A ladder of bounds on the lowest ¹Σ⁺, ³Σ⁺ and ³Π levels of CHeH⁷⁺ (line with spacings R and 2R, R = 0.8 bohr)

Two electrons move in the continuum around fixed nuclei: He, C and H lie on a line in that order, with spacings R and 2R, where R = 0.8. In atomic units Ĥ = h₁ + h₂ + 1/r₁₂, with h = −∇²/2 − 2/r_He − 6/r_C − 1/r_H. Energies omit the nuclear repulsion, 12/0.8 + 6/1.6 + 2/2.4 ≈ 19.583. The point group is C∞v, of whose rotations about the z axis only multiples of 45° are used to sort the states. In each of the sectors ¹Σ⁺ (totally symmetric), ³Σ⁺ and ³Π (transforming like x), the levels are E₀ ≤ E₁ ≤ …, with each multiplet counted once. Enclose E₀.

Bounds are rounded outwards (lower ones and ρ down, upper ones up). Percentage gaps come from the printed numbers.

The simplest bound unites the centres. With the hydrogen-like g_A = −∇²/2 − 9/r_A, h = (2/9)g_He + (2/3)g_C + (1/9)g_H, so dropping the repulsion and filling each g's shells gives at least −81 for singlets (1s²) and −50.625 for triplets (1s 2s). The states of h below −3.4 are counted by the eigenvalues above 1 of its Birman–Schwinger kernel. Expanding that in 1518 Sturmians, with a bound on the rest, shows that eigenvalue number 15 is at most 0.923, so there are only 14: 6×σ + 3×π + δ. Gaussian orbitals |i⟩ approximate those, and 6×σ + 3×π + δ more, marked °, allow for correlation. Bounds on their residuals prove h ≥ Σ eᵢ|i⟩⟨i| − 3.4(1 − P), where P projects on all 28. These are the main ones used below, with their radius about the centre of charge, their mean inverse distance from each kind of centre (which shows where they sit) and their e:

orbital | √⟨r²⟩ | ⟨1/r_He⟩ | ⟨1/r_C⟩ | ⟨1/r_H⟩ | e
1σ | 0.290 | 1.27 | 5.99 | 0.62 | −21.143
2σ | 0.846 | 2.57 | 1.62 | 0.47 | −9.081
1π | 0.827 | 1.09 | 1.62 | 0.57 | −7.138
3σ | 0.982 | 0.76 | 1.57 | 0.85 | −6.813
4σ | 1.3 | 1.11 | 1.00 | 0.83 | −4.683
5σ | 1.7 | 0.95 | 0.91 | 0.71 | −4.202
2π | 1.4 | 0.91 | 0.88 | 0.57 | −4.143
3π | 1.8 | 0.62 | 0.81 | 0.51 | −3.628
4π° | 1.5 | 0.98 | 1.15 | 0.50 | −1.403

¹Σ⁺ has 12·13/2 (σ⊗σ) + 6·7/2 (π⊗π) + 2·3/2 (δ⊗δ) = 102 configurations. ³Σ⁺ has 12·11/2 (σ⊗σ) + 6·5/2 (π⊗π) + 2·1/2 (δ⊗δ) = 82 configurations. ³Π has 12·6 (σ⊗π) + 6·2 (π⊗δ) = 84 configurations. Without repulsion a configuration has its bare energy, the sum of its e. A state with an electron outside P is only known to lie above −21.143 − 3.4 = −24.543, a ceiling on every bound from these orbitals. Bazley's projection restores part of the repulsion: by Cauchy–Schwarz, 1/r₁₂ is at least the operator that is (Q r₁₂ Q)⁻¹ on a set Q of configurations and 0 elsewhere, so that replacement lowers every level.

Alone in Q, a configuration is lifted by 1/⟨r₁₂⟩, which is less than its true ⟨1/r₁₂⟩, while the others stay at their bare energies. The lowest few are:

sector | configuration | bare | ⟨r₁₂⟩ | bare + 1/⟨r₁₂⟩ | ⟨1/r₁₂⟩
¹Σ⁺ | (1σ)² | −21.143 − 21.143 = −42.286 | 0.3657 | −39.55 | 3.74
¹Σ⁺ | 1σ 2σ | −21.143 − 9.081 = −30.224 | 0.8047 | −28.98 | 1.64
¹Σ⁺ | 1σ 3σ | −21.143 − 6.813 = −27.956 | 0.9362 | −26.89 | 1.50
¹Σ⁺ | 1σ 4σ | −21.143 − 4.683 = −25.826 | 1.244 | −25.02 | 0.991
³Σ⁺ | 1σ 2σ | −21.143 − 9.081 = −30.224 | 0.8488 | −29.05 | 1.37
³Σ⁺ | 1σ 3σ | −21.143 − 6.813 = −27.956 | 0.9606 | −26.91 | 1.24
³Σ⁺ | 1σ 4σ | −21.143 − 4.683 = −25.826 | 1.248 | −25.02 | 0.947
³Σ⁺ | 1σ 5σ | −21.143 − 4.202 = −25.345 | 1.582 | −24.71 | 0.822
³Π | 1σ 1π | −21.143 − 7.138 = −28.281 | 0.8298 | −27.08 | 1.45
³Π | 1σ 2π | −21.143 − 4.143 = −25.286 | 1.343 | −24.54 | 0.871
³Π | 1σ 3π | −21.143 − 3.628 = −24.771 | 1.729 | −24.19 | 0.752
³Π | 1σ 4π° | −21.143 − 1.403 = −22.546 | 1.352 | −21.81 | 1.07

With Q made of all configurations of the lowest orbitals (10 s in all), each sector's first two levels are bounded as follows:

orbitals | size of Q in ¹Σ⁺ | E₀ ≥ | E₁ ≥ | size of Q in ³Σ⁺ | E₀ ≥ | E₁ ≥ | size of Q in ³Π | E₀ ≥ | E₁ ≥
1 | 1 | −39.552 | −30.224 | 0 | −30.224 | −27.956 | 0 | −28.281 | −25.286
2 | 3 | −39.510 | −28.950 | 1 | −29.046 | −27.956 | 0 | −28.281 | −25.286
4 | 4 | −39.502 | −28.947 | 1 | −29.046 | −27.956 | 2 | −27.074 | −25.286
5 | 7 | −39.446 | −28.944 | 3 | −29.037 | −26.908 | 3 | −27.067 | −25.286
7 | 16 | −39.435 | −28.888 | 10 | −28.998 | −26.900 | 5 | −27.066 | −25.286
14 | 28 | −39.409 | −28.883 | 18 | −28.993 | −26.862 | 21 | −27.016 | ceiling
21 | 61 | −39.326 | −28.799 | 46 | −28.945 | −26.816 | 50 | −26.964 | ceiling
28 | 102 | −38.965 | −28.718 | 82 | −28.904 | −26.776 | 84 | −26.911 | ceiling

For a normalized ψ of K symmetrized correlated Gaussians, λ = ⟨Ĥ⟩ is an upper bound and r = (Ĥ − λ)ψ is the residual. If λ < ρ ≤ E₁, then (Ĥ − E₀)(Ĥ − ρ) ≥ 0, which gives Temple's E₀ ≥ λ − ‖r‖²/(ρ − λ). Even with half its kinetic energy, h is certified to stay above −42. So with T the electrons' kinetic energy and any s > 0, Ĥ + c ≥ (T + s)/2 for c = 84 + s/2. Dividing the product by Ĥ + c discounts the residual's short wavelengths, and gives the weighted bound E₀ ≥ λ − μ(ρ + c)/(ρ − λ) for a certified μ ≥ 2⟨r|(T + s)⁻¹|r⟩. Both norms are rounded up far enough to cover the rounding of λ.

¹Σ⁺ has ρ = −28.718, s = 20 and c = 94:

K | λ | ‖r‖² | μ | Temple's bound | weighted bound | seconds
2 | −37.926 | 631 | 1.64 | −106.5 | −49.554 | 0.03
4 | −38.500 | 433 | 0.445 | −82.8 | −41.470 | 0.06
8 | −38.673 | 205 | 0.0660 | −59.3 | −39.106 | 0.1
16 | −38.6961 | 97.3 | 0.0102 | −48.45 | −38.7629 | 0.3
32 | −38.70001 | 32.5 | 0.000938 | −41.96 | −38.70615 | 0.8
64 | −38.700356 | 11.8 | 6.22×10⁻⁵ | −39.89 | −38.700763 | 2.0
128 | −38.7003782 | 6.48 | 4.98×10⁻⁶ | −39.350 | −38.7004108 | 6.4

In the last row ρ − λ = 9.9823782, so the weighted bound subtracts 4.98×10⁻⁶·65.282/9.9823782 ≤ 0.0000326.

³Σ⁺ has ρ = −26.776, s = 20 and c = 94:

K | λ | ‖r‖² | μ | Temple's bound | weighted bound | seconds
4 | −28.486 | 284 | 0.457 | −194.6 | −46.452 | 0.05
8 | −28.751 | 202 | 0.206 | −131.1 | −35.763 | 0.1
16 | −28.867 | 112 | 0.0457 | −82.5 | −30.337 | 0.3
32 | −28.887 | 55.1 | 0.00675 | −55.0 | −29.102 | 0.8
64 | −28.8906 | 21.4 | 0.000580 | −39.1 | −28.9091 | 2.3
128 | −28.89082 | 8.00 | 6.61×10⁻⁵ | −32.68 | −28.89293 | 8.5
256 | −28.890849 | 4.56 | 1.08×10⁻⁵ | −31.05 | −28.891193 | 28

In the last row ρ − λ = 2.114849, so the weighted bound subtracts 1.08×10⁻⁵·67.224/2.114849 ≤ 0.000344.

³Π has ρ = −24.543, s = 20 and c = 94 (its Gaussians also reach ³Φ, which Bazley's bound puts above −24.543):

K | λ | ‖r‖² | μ | Temple's bound | weighted bound | seconds
4 | −26.695 | 262 | 0.351 | −148.5 | −38.024 | 0.08
8 | −26.846 | 136 | 0.0807 | −85.9 | −29.280 | 0.2
16 | −26.887 | 60.0 | 0.0128 | −52.5 | −27.267 | 0.5
32 | −26.8941 | 31.5 | 0.00186 | −40.3 | −26.9491 | 1.1
64 | −26.89488 | 15.2 | 0.000311 | −33.36 | −26.90407 | 3.3
128 | −26.89498 | 6.59 | 7.12×10⁻⁵ | −29.70 | −26.89709 | 9.6
256 | −26.895006 | 6.04 | 1.91×10⁻⁵ | −29.47 | −26.895571 | 41

In the last row ρ − λ = 2.352006, so the weighted bound subtracts 1.91×10⁻⁵·69.457/2.352006 ≤ 0.000565.

Here are the lower bounds together. In brackets is each one's gap to the best upper bound, relative to the ionization energy (the ion's ground energy, from a separate trial function, less this level's upper bound: −21.142 + 38.700 = 17.558 for ¹Σ⁺, −21.142 + 28.890 = 7.748 for ³Σ⁺, −21.142 + 26.895 = 5.753 for ³Π).

method | ¹Σ⁺ | ³Σ⁺ | ³Π
united centres | −81 (241%) | −50.625 (281%) | −50.625 (412%)
bare | −42.286 (20%) | −30.224 (17%) | −28.281 (24%)
Bazley, one configuration | −39.552 (4.9%) | −29.046 (2.0%) | −27.076 (3.1%)
Bazley, 28 orbitals | −38.965 (1.5%) | −28.904 (0.17%) | −26.911 (0.28%)
Temple | −39.350 (3.7%) | −31.05 (28%) | −29.47 (45%)
weighted | −38.7004108 (0.00019%) | −28.891193 (0.0044%) | −26.895571 (0.0098%)
E₀ ∈ | [−38.7004108, −38.7003782] | [−28.891193, −28.890849] | [−26.895571, −26.895006]

³Σ⁺ − ¹Σ⁺ is in [9.8091852, 9.8095618], and the first row whose bound on ³Σ⁺ proves that order is "bare". ³Π − ¹Σ⁺ is in [11.8048072, 11.8054048], and the first row whose bound on ³Π proves that order is "bare". Adding at least 19.583 for the centres puts ¹Σ⁺ above −19.118, at least 13.229 above separated ground-state C⁴⁺ + He²⁺ + H⁺ (at most −(6 − 5/16)² ≤ −32.347, by a screened 1s² trial function). Adding at least 19.583 for the centres puts ³Σ⁺ above −9.309, at least 10.691 above separated ground-state C⁵⁺ + He⁺ + H⁺ (−18 − 2 = −20). The lowest triplet is ³Σ⁺, as the same methods give ³Π ≥ −26.895571 and at least −24.543 in every other sector. The last trial functions have these means, which are not bounds (Σ runs over the electrons, and equivalent centres are averaged):

state | kinetic energy | r₁₂ | 1/r₁₂ | Σ1/r_He | Σ1/r_C | Σ1/r_H
¹Σ⁺ | 32.286 | 0.397 | 3.427 | 2.556 | 11.343 | 1.240
³Σ⁺ | 23.489 | 0.893 | 1.294 | 3.831 | 7.489 | 1.076
³Π | 22.082 | 0.907 | 1.323 | 2.328 | 7.411 | 1.179